Exactly solvable pieces for the SU(6) Heisenberg model on the centred pyrochlore lattice, J = (1, 1)

SU(6) spins, each with six colours, sit on the infinite centred pyrochlore lattice (an extra site inside every tetrahedron). Its 3D cell has six sites (A1 to A4, B1, B2), and A2(0,1,0) is A2 shifted by (0,1,0) cells. Each cell's 20 bonds form two symmetry classes:
class 1, J₁ = 1: A1–A2, A1–A2(0,1,0), A1–A3, A1–A3(1,0,0), A1–A4, A1–A4(0,0,−1), A2–A3, A2–A3(1,−1,0), A2–A4, A2–A4(0,−1,−1), A3–A4, A3–A4(−1,0,−1) (making a connected net)
class 2, J₂ = 1: A1–B1, A1–B2, A2–B1(0,−1,0), A2–B2, A3–B1(−1,0,0), A3–B2, A4–B1(0,0,1), A4–B2 (spokes, making a connected net)
H = Σ J Pᵢⱼ counts each bond once, and Pᵢⱼ swaps two sites' colours. Bound the ground-state energy per site, e.

Decimal bounds are rounded outwards (lower ones down, upper ones up). Gaps and percentages come from the printed numbers.

Let pₖ be the mean of ⟨P⟩ over class k. The classes have 2 and 4/3 bonds per site, so e = 2p₁ + (4/3)p₂. An operator inequality on a small piece, averaged over its symmetry copies, constrains p₁ and p₂ in any state. Minimizing e under such constraints gives a lower bound. A piece's sites are numbered as listed. The sum C of all swaps within a set equals Σ (column − row) over the boxes of its Young diagram, which has at most six rows, and subsets' diagrams combine by the Littlewood–Richardson rule. Diagrams are given by row lengths, in the order of the C terms.

Single bonds allow −1 ≤ p₁, p₂ ≤ 1, so e ≥ −10/3, with the optimum p = (−1, −1).

Stars.
(a) On the eight-arm star {A1, A2, A3, A4, B1, B2, A2(0,1,0), A3(1,0,0), A4(0,0,−1)}, P₁₂+P₁₃+P₁₄+P₁₅+P₁₆+P₁₇+P₁₈+P₁₉ = C(1…9) − C(2…9) has minimum −5, at [2³,1³] [2³,1,1] (C = −15, −10), [3,2,1⁴] [3,2,1³] (C = −12, −7) and [4,1⁵] [4,1⁴] (C = −9, −4), and next −4. Its bonds 1–2, 1–3, 1–4, 1–7, 1–8, 1–9 (class 1) and 1–5, 1–6 (class 2) give 6p₁ + 2p₂ ≥ −5, which the last optimum's −8 violates.
By p₂ ≥ −1 and (a), e = (2/3)p₂ + (1/3)(6p₁ + 2p₂) ≥ −2/3 − 5/3 = −7/3, now at p = (−1/2, −1).

Simplices gain nothing, as p = (−1/2, −1) still satisfies all 4 inequalities kept for these pieces, which aren't listed here.

Complete multipartite pieces gain nothing, as p = (−1/2, −1) still satisfies all 3 inequalities kept for these pieces, which aren't listed here.

Pieces with weighted inner bonds.
(b) On the 5-site simplex {B1, A1, A2(0,1,0), A3(1,0,0), A4(0,0,−1)}, 4(P₁₂+P₁₃+P₁₄+P₁₅) − (P₂₃+P₂₄+P₂₅+P₃₄+P₃₅+P₄₅) = 4C(1…5) − 5C(2…5) has minimum −10, at [1⁵] [1⁴] (C = −10, −6), [2,1³] [2,1,1] (C = −5, −2), [3,1,1] [3,1] (C = 0, 2) and others, and next −8. Its bonds 2–3, 2–4, 2–5, 3–4, 3–5, 4–5 (class 1) and 1–2, 1–3, 1–4, 1–5 (class 2), counted with their weights, give −6p₁ + 16p₂ ≥ −10, which the last optimum's −13 violates.
By (a) and (b), e = (10/27)(6p₁ + 2p₂) + (1/27)(−6p₁ + 16p₂) ≥ −50/27 − 10/27 = −20/9, now at p = (−5/9, −5/6).

Trial states give upper bounds.
A group of n sites, antisymmetrized in n colours, has P = −1 inside. Between groups of n and m sites with s colours in common, ⟨P⟩ = s/(nm).
Colour {A1, A2, A3, A4, B2} with 1,2,3,4,5 and {B1} with 6, and repeat in every cell. Then p₁ = (6 × (−1) + 6 × 1/5)/12 = −2/5 and p₂ = (4 × (−1) + 4 × 0)/8 = −1/2, so e ≤ −22/15 < −1.4666.
Colour {A1, A2, A3, A4, B2, B1(−1,0,0)} with 1,2,3,4,5,6, and repeat in every cell. Then p₁ = (6 × (−1) + 6 × 1/6)/12 = −5/12 and p₂ = (5 × (−1) + 3 × 1/6)/8 = −9/16, so e ≤ −19/12 < −1.5833.
Random colours have e = 5/9, and the second state gains 77/36 on that.

Each row keeps the pieces above it, except in the last column. Gaps run from the exact fractions above to the −19/12 of the second state, relative to that gain.
pieces added | inequalities kept for these pieces (the strongest for each left side) | e ≥ | gap | e ≥ from these and single bonds
single bonds | 4 | −3.3334 | 82% | −3.3334
stars | 6 | −2.3334 | 35% | −2.3334
simplices | 4 | −2.3334 | 35% | −3.3334
complete multipartite pieces | 3 | −2.3334 | 35% | −3.3334
pieces with weighted inner bonds | 54 | −2.2223 | 30% | −3.3334
Of the inequalities kept in all rows together, 65 aren't printed above, as no bound in the table needs them.

So −2.2223 ≤ e ≤ −1.5833. The second state leaves slack 11/8 in (a) and 7/2 in (b). Multiplied by 10/27 and 1/27, that is 80% and 20% of the gap of 23/36. With e ≤ −19/12, the inequalities above force −0.875 ≤ p₁ ≤ −0.300; −0.834 ≤ p₂ ≤ 0.125. Separable pairs have p₁ ≥ 0, so there are entangled bonds in class 1.

Varying J₂ alone also uses:
  6p₁ ≥ −5, from equal weights on the six-arm star {A1, A2, A3, A4, A2(0,1,0), A3(1,0,0), A4(0,0,−1)}
The bound is then a broken line:
J₂ | optimal p | e ≥
0 to 1/2 | (−5/6, 0) | −5/3
1/2 to 2 | (−5/9, −5/6) | −10/9 − (10/9)J₂